Heat-bath dynamics of the antiferromagnetic Ising chain

Each site of an infinite chain has a spin + or −. A configuration's weight has a factor 1/3 for each pair of equal neighbours. At rate 1 each site is redrawn given all the others. Bound the generator's gap Δ in equilibrium.

All bounds are rounded outwards (lower ones down, upper ones up). The percentage after “at least” comes from the printed bounds, and is rounded down.

Minus the generator is H = Σhᵢ, with projectors hᵢ = 1 − (conditional average over site i). In each context, with a dot for that site, the odds of +:− are
1:9 in +·+
1:1 in +·− −·+
9:1 in −·−

Path coupling gives Δ ≥ κ if a one-site difference between two copies always heals faster, by κ, than it spreads. It spreads to a neighbour at the difference of that neighbour's two flip rates. The worst contexts, one for each net rate:
context | healing rate | spreading rates at offsets −1,1 | net
++·++ | 1 | 2/5, 2/5 | 1/5
So Δ ≥ 1/5.

On 2 free sites (in parentheses) between fixed ones, the nonzero blocks of H are
+(++,+−,−+,−−)+ (and 3 more with this spectrum): [[18,−9,−9,0], [−1,6,0,−5], [−1,0,6,−5], [0,−5,−5,10]]/10, eigenvalues 0, 3/5, 7/5, 2

On 3 free sites, the nonzero blocks of H are
+(+++,++−,+−+,+−−,−++,−+−,−−+,−−−)+ (and 3 more with this spectrum): [[27,−9,−9,0,−9,0,0,0], [−1,15,0,−5,0,−9,0,0], [−1,0,11,−5,0,0,−5,0], [0,−5,−5,15,0,0,0,−5], [−1,0,0,0,15,−9,−5,0], [0,−1,0,0,−1,3,0,−1], [0,0,−5,0,−5,0,15,−5], [0,0,0,−5,0,−9,−5,19]]/10, characteristic polynomial x(x − 1)(x − 2)(x − 3)(25x² − 50x + 17)(25x² − 100x + 92), eigenvalues 0, (5 − 2√2)/5, 1, (10 − 2√2)/5, (5 + 2√2)/5, …

A short certificate, checked exactly, is M = {h₁,h₂} + (2/5)h₁ + (2/5)h₂ ≥ 0, with h² = h. The anticommutators have total weight 1 at distance 1, as in H², and farther terms commute and have products ≥ 0. So the translates of M add up to at most H² − (1/5)H, and Δ ≥ 1/5.

The transfer matrix on +, − is [[1,3], [3,1]]/3. From (3x + 2)(3x − 4) = 0 its top eigenvalue is 4/3, with eigenvector (1, 1). So P(++) = 1/8, P(+−) = 3/8, P(−+) = 3/8, P(−−) = 1/8.

Upper bounds. A test function Σₓe^(ikx)uₓ gives Δ ≤ f/S, its Dirichlet form over its variance, per site. Below, [w] is 1 where the string w occurs and 0 elsewhere. For u = spin at k = π, f sums probability × rate × |change|² over one direction of each move that contributes: +(−→+)+ 9/32 × 1/10 × 4; +(−→+)− 3/32 × 1/2 × 4; −(−→+)+ 3/32 × 1/2 × 4; −(−→+)− 1/32 × 9/10 × 4. S is the Fourier sum of the covariances at all distances, and both come from unrounded values. The best few distinct bounds from each length of string, with k the best multiple of π/2 or π/3 for each u:
u | mean | covariance at distance 0, 1, … | k | S | f | Δ ≤
spin | 0 | 1, −1/2, 1/4 | π | 3 | 3/5 | 1/5
[++] | 1/8 | 7/64, 1/64, −1/128 | 2π/3 | 7/64 | 39/320 | 39/35
[+−] | 3/8 | 15/64, −9/64, 9/128 | π | 51/64 | 39/160 | 26/85
[++−] | 3/32 | 87/1024, −9/1024, −9/1024 | 2π/3 | 57/512 | 711/5120 | 237/190
[+−+] | 9/32 | 207/1024, −81/1024, 81/1024 | π | 693/1024 | 441/2560 | 14/55
[+−+−] | 27/128 | 0.166, −729/16384, 0.0742, −729/16384 | π | 0.582 | 0.204 | 0.351
Optimizing u on 2, 3, 4, 7, 9 sites (2, 4, 8, 64, 256 parameters, 0.4 s) gives Δ ≤ 1/5, 1/5, 1/5, 1/5, 1/5 at k = π.

Lower bounds. Let εₘ be the least nonzero level of m consecutive terms with the worst fixed boundary. Terms more than 1 apart commute, so their products are ≥ 0, and ‖h‖ ≤ 1. Squaring the block and adding its translates, as Knabe did, then gives Δ ≥ (mεₘ − 1)/(m − 1). More flexibly, a semidefinite program makes Σᵢⱼhᵢhⱼ/(m − |i − j|) − γΣhᵢ/m + Y⊗1 − 1⊗Y ≥ 0 on the block, where Y acts on the excited states of m − 1 terms, within each class of strings that they connect. Over all translates Y cancels and only distant products are missing, so H² ≥ γH and Δ ≥ γ.
m | largest matrix | εₘ ≥ | that boundary | Knabe | unknowns in Y | γ | seconds
2 | 4 | 3/5 | +…+ | 1/5 | 4 | 0.200000 | 0.01
3 | 8 | 0.4343 | +…+ | 0.151 | – | not run | <0.01
4 | 16 | 0.3527 | +…+ | 0.136 | – | not run | <0.01
5 | 32 | 0.3071 | +…+ | 0.133 | – | not run | <0.01
6 | 64 | 0.2792 | +…+ | 0.135 | – | not run | 0.01
7 | 128 | 0.2608 | +…+ | 0.1376 | – | not run | 0.03
8 | 256 | 0.2482 | +…+ | 0.1408 | – | not run | 0.1

At m = 2, setting Y = 0 costs under 0.1% of γ.

So Δ = 1/5 exactly. The level ε₈ exceeds Δ by at least 24%.